Adding strictly correlated electrons to 9 sites of a triangular lattice

A finite lattice model has any number of electrons, at most one per site. Along two unit vectors at 60°, the sites are A (0,0), B (1,0), C (2,0), D (1,1), E (5,0), F (6,0), G (5,1), H (6,1), J (4,3). The Coulomb pair energy 60/r is rounded to w = 60, 35, 30, 23, 20, 17, 15, 14, 13, 12, 12, 11, 10, 10, 9 at squared distances r² = 1, 3, 4, 7, 9, 13, 16, 19, 21, 25, 27, 31, 36, 37, 43. For 0 ≤ x ≤ 1 the mean occupations are ρ = A x, B 0.25, C 0.25, D x, E 0.4, F 0.5, G 0.4, H 0.45, J 0.35. A plan is a mixture of configurations (lists of occupied sites) with these means, and V(x) is the least mean repulsion of any plan.

The pair energies are
   B  C  D  E  F  G  H  J
A 60 30 35 12 10 11  9 10
B    60 60 15 12 13 11 12
C       60 20 15 17 13 14
D          17 13 15 12 14
E             60 60 35 23
F                60 60 23
G                   60 35
H                      30

Lower bounds. For a potential u on the sites, let c be the least of repulsion minus summed u over the 512 configurations. Averaging over a plan gives V(x) ≥ c + Σ u_i ρ_i(x), a line of slope u_A + u_D. Each u below is optimal at the stated x, and a configuration that attains c is in brackets.
1. At x = 0, u = (21, 25, 31, 28, 68, 78, 92, 77, 53) has c = 56 − 166 = −110 (AEH) and Σuρ = 170.2 + 49x, so V ≥ 60.2 + 49x.
2. At x = 1, u = (116, 145, 121, 125, 97, 101, 118, 98, 77) has c = 289 − 605 = −316 (ABDFG) and Σuρ = 274.05 + 241x, so V ≥ −41.95 + 241x.
3. Lines 1 and 2 cross at x ≈ 0.53, where u = (56, 85, 86, 88, 83, 90, 105, 88, 65) has c = 102 − 297 = −195 (ACFJ) and Σuρ = 225.3 + 144x, so V ≥ 30.3 + 144x.
4. Lines 1 and 3 cross at x ≈ 0.31, where u = (50, 55, 61, 58, 79, 88, 102, 87, 63) has c = 102 − 262 = −160 (ACFJ) and Σuρ = 206.6 + 108x, so V ≥ 46.6 + 108x.
5. Lines 2 and 3 cross at x ≈ 0.74, where u = (66, 95, 97, 100, 94, 101, 116, 99, 77) has c = 102 − 341 = −239 (ACFJ) and Σuρ = 254 + 166x, so V ≥ 15 + 166x.
6. Lines 1 and 4 cross at x ≈ 0.23, where u = (31, 36, 42, 39, 79, 88, 102, 87, 63) has c = 119 − 260 = −141 (AEHJ) and Σuρ = 197.1 + 70x, so V ≥ 56.1 + 70x.
7. Lines 3 and 4 cross at x ≈ 0.45, where u = (56, 63, 64, 66, 83, 90, 105, 88, 65) has c = 102 − 275 = −173 (ACFJ) and Σuρ = 214.3 + 122x, so V ≥ 41.3 + 122x.
8. Lines 3 and 5 cross at x ≈ 0.70, where u = (56, 85, 87, 90, 84, 91, 106, 89, 67) has c = 102 − 301 = −199 (ACFJ) and Σuρ = 228 + 146x, so V ≥ 29 + 146x.
9. Lines 2 and 5 cross at x ≈ 0.76, where u = (113, 142, 119, 122, 94, 101, 116, 99, 77) has c = 217 − 525 = −308 (ABEHJ) and Σuρ = 271.25 + 235x, so V ≥ −36.75 + 235x.
10. Lines 1 and 6 cross at x ≈ 0.20, where u = (21, 26, 32, 29, 69, 78, 92, 77, 53) has c = 56 − 167 = −111 (AEH) and Σuρ = 171.1 + 50x, so V ≥ 60.1 + 50x.
11. Lines 4 and 7 cross at x ≈ 0.38, where u = (56, 61, 62, 64, 81, 88, 103, 86, 63) has c = 102 − 269 = −167 (ACFJ) and Σuρ = 209.1 + 120x, so V ≥ 42.1 + 120x.
12. Lines 2 and 9 cross at x ≈ 0.87, where u = (115, 144, 120, 123, 94, 100, 116, 98, 76) has c = 286 − 596 = −310 (ABDGH) and Σuρ = 270.7 + 238x, so V ≥ −39.3 + 238x.
13. Lines 2 and 12 cross at x ≈ 0.88, where u = (116, 145, 121, 124, 96, 100, 117, 97, 76) has c = 262 − 575 = −313 (ABCGJ) and Σuρ = 271.95 + 240x, so V ≥ −41.05 + 240x.

Upper bounds. At both ends, and wherever the highest line changes, a plan attains it:
x = 0: 0.3 EH + 0.2 BFG + 0.2 CFJ + 0.1 EHJ + 0.1 FG + 0.05 BGH + 0.05 CGJ costs 0.3·35 + 0.2·85 + 0.2·52 + 0.1·88 + 0.1·60 + 0.05·84 + 0.05·66 = 60.2.
Lines 1 and 10, x = 0.1: 0.25 BFG + 0.2 CFJ + 0.2 EH + 0.1 AEH + 0.1 EHJ + 0.05 CGJ + 0.05 DFG + 0.05 DGH costs 0.25·85 + 0.2·52 + 0.2·35 + 0.1·56 + 0.1·88 + 0.05·66 + 0.05·88 + 0.05·87 = 65.1.
Lines 10 and 6, x = 4/20 = 0.2: 0.2 AEH + 0.2 CFJ + 0.15 BFG + 0.15 DFG + 0.1 BEH + 0.1 EHJ + 0.05 CGJ + 0.05 DGH costs 0.2·56 + 0.2·52 + 0.15·85 + 0.15·88 + 0.1·61 + 0.1·88 + 0.05·66 + 0.05·87 = 70.1.
Lines 6 and 4, x = 9.5/38 = 0.25: 0.2 CFJ + 0.2 DFG + 0.15 AEH + 0.15 BEH + 0.1 AEHJ + 0.1 BFG + 0.05 CGJ + 0.05 DGH costs 0.2·52 + 0.2·88 + 0.15·56 + 0.15·61 + 0.1·119 + 0.1·85 + 0.05·66 + 0.05·87 = 73.6.
Lines 4 and 11, x = 4.5/12 = 0.375: 0.3 DFG + 0.2 ACFJ + 0.2 BEH + 0.1 AEHJ + 0.075 DEH + 0.05 ACGH + 0.05 BGJ + 0.025 AEH costs 0.3·88 + 0.2·102 + 0.2·61 + 0.1·119 + 0.075·64 + 0.05·140 + 0.05·60 + 0.025·56 = 87.1.
Lines 11 and 7, x = 0.8/2 = 0.4: 0.3 DFG + 0.2 ACFJ + 0.2 BEH + 0.1 AEHJ + 0.05 ACGH + 0.05 ADEH + 0.05 BGJ + 0.05 DEH costs 0.3·88 + 0.2·102 + 0.2·61 + 0.1·119 + 0.05·140 + 0.05·120 + 0.05·60 + 0.05·64 = 90.1.
Lines 7 and 3, x = 11/22 = 0.5: 0.25 ADEH + 0.25 DFG + 0.2 ACFJ + 0.1 BEHJ + 0.05 ACGH + 0.05 BEH + 0.05 BFG + 0.05 BGJ costs 0.25·120 + 0.25·88 + 0.2·102 + 0.1·126 + 0.05·140 + 0.05·61 + 0.05·85 + 0.05·60 = 102.3.
Lines 3 and 8, x = 1.3/2 = 0.65: 0.3 ADEH + 0.2 ACFJ + 0.1 ADFG + 0.1 BDFG + 0.1 BEHJ + 0.1 DFG + 0.05 ACGJ + 0.05 BDGH costs 0.3·120 + 0.2·102 + 0.1·144 + 0.1·173 + 0.1·126 + 0.1·88 + 0.05·117 + 0.05·171 = 123.9.
Lines 8 and 5, x = 14/20 = 0.7: 0.3 ADEH + 0.2 ACFJ + 0.15 ADFG + 0.15 BDFG + 0.05 ACGJ + 0.05 BDGH + 0.05 BEHJ + 0.05 DEHJ costs 0.3·120 + 0.2·102 + 0.15·144 + 0.15·173 + 0.05·117 + 0.05·171 + 0.05·126 + 0.05·131 = 131.2.
Lines 5 and 9, x = 51.75/69 = 0.75: 0.3 ADEH + 0.2 ACFJ + 0.2 BDFG + 0.1 ADEHJ + 0.1 ADFG + 0.05 ACGJ + 0.05 BDGH costs 0.3·120 + 0.2·102 + 0.2·173 + 0.1·197 + 0.1·144 + 0.05·117 + 0.05·171 = 139.5.
Lines 9 and 12, x = 2.55/3 = 0.85: 0.3 ADEH + 0.2 ACDFJ + 0.2 ADFG + 0.1 ABEHJ + 0.1 BDFG + 0.05 ACGJ + 0.05 BDGH costs 0.3·120 + 0.2·224 + 0.2·144 + 0.1·217 + 0.1·173 + 0.05·117 + 0.05·171 = 163.
Lines 12 and 13, x = 1.75/2 = 0.875: 0.3 ADEH + 0.2 ACDFJ + 0.2 ADFG + 0.1 ABEHJ + 0.1 BDFG + 0.05 ACDGH + 0.025 ABGJ + 0.025 BDGJ costs 0.3·120 + 0.2·224 + 0.2·144 + 0.1·217 + 0.1·173 + 0.05·262 + 0.025·141 + 0.025·149 = 168.95.
Lines 13 and 2, x = 0.9: 0.3 ADEH + 0.2 ACDFJ + 0.2 ADFG + 0.1 ABEHJ + 0.1 BDFG + 0.05 ABDGJ + 0.05 ACDGH costs 0.3·120 + 0.2·224 + 0.2·144 + 0.1·217 + 0.1·173 + 0.05·265 + 0.05·262 = 174.95.
x = 1: 0.3 ADEH + 0.2 ABDFG + 0.2 ACDFJ + 0.1 ADEHJ + 0.1 ADFG + 0.05 ABDGJ + 0.05 ACDGH costs 0.3·120 + 0.2·289 + 0.2·224 + 0.1·197 + 0.1·144 + 0.05·265 + 0.05·262 = 199.05.
Mixing neighbouring plans attains it in between, so V is exact throughout. Its greatest sag below its end-to-end chord is 27.33, and relative to that the largest gap was 76% with 2 lines, 18% with 3, 4.0% with 4, 3.8% with 5 or 6, 2.4% with 7 or 8, 0.35% with 9, 0.18% with 10 or 11 and 0.061% with 12.

At a kink two potentials are optimal, so their difference stops a combination of counts n from fluctuating:
x | slope | in every optimal plan
0.1 | 49 → 50 | n(BCDE) = 1
0.2 | 50 → 70 | n(ABCDEFGHJ) = 3
0.25 | 70 → 108 | n(ABCD) = 1
0.375 | 108 → 120 | 6n(ABD) + 2n(E) + n(CG) − n(H) = 7, and also n(ABD) = 1
0.4 | 120 → 122 | n(BCDEFGHJ) = 3
0.5 | 122 → 144 | n(BCD) = 1
0.65 | 144 → 146 | 2n(DJ) + n(CEFGH) = 4
0.7 | 146 → 166 | n(ABCDEFGHJ) = 4
0.75 | 166 → 235 | 47n(AB) + 22n(CD) = 69
0.85 | 235 → 238 | 2n(AB) + n(CD) − n(FHJ) = 2, and also n(ABCDEG) = 3
0.875 | 238 → 240 | 2n(E) + n(ABCDG) − n(H) = 3
0.9 | 240 → 241 | n(DEFGHJ) = 3
For any bias b between 166 and 235, V(x) − bx is least at x = 0.75. Of the slope's overall rise of 192, the kinks where the total number is sharp carry 20 at x = 0.2 (three electrons) and 20 at x = 0.7 (four electrons).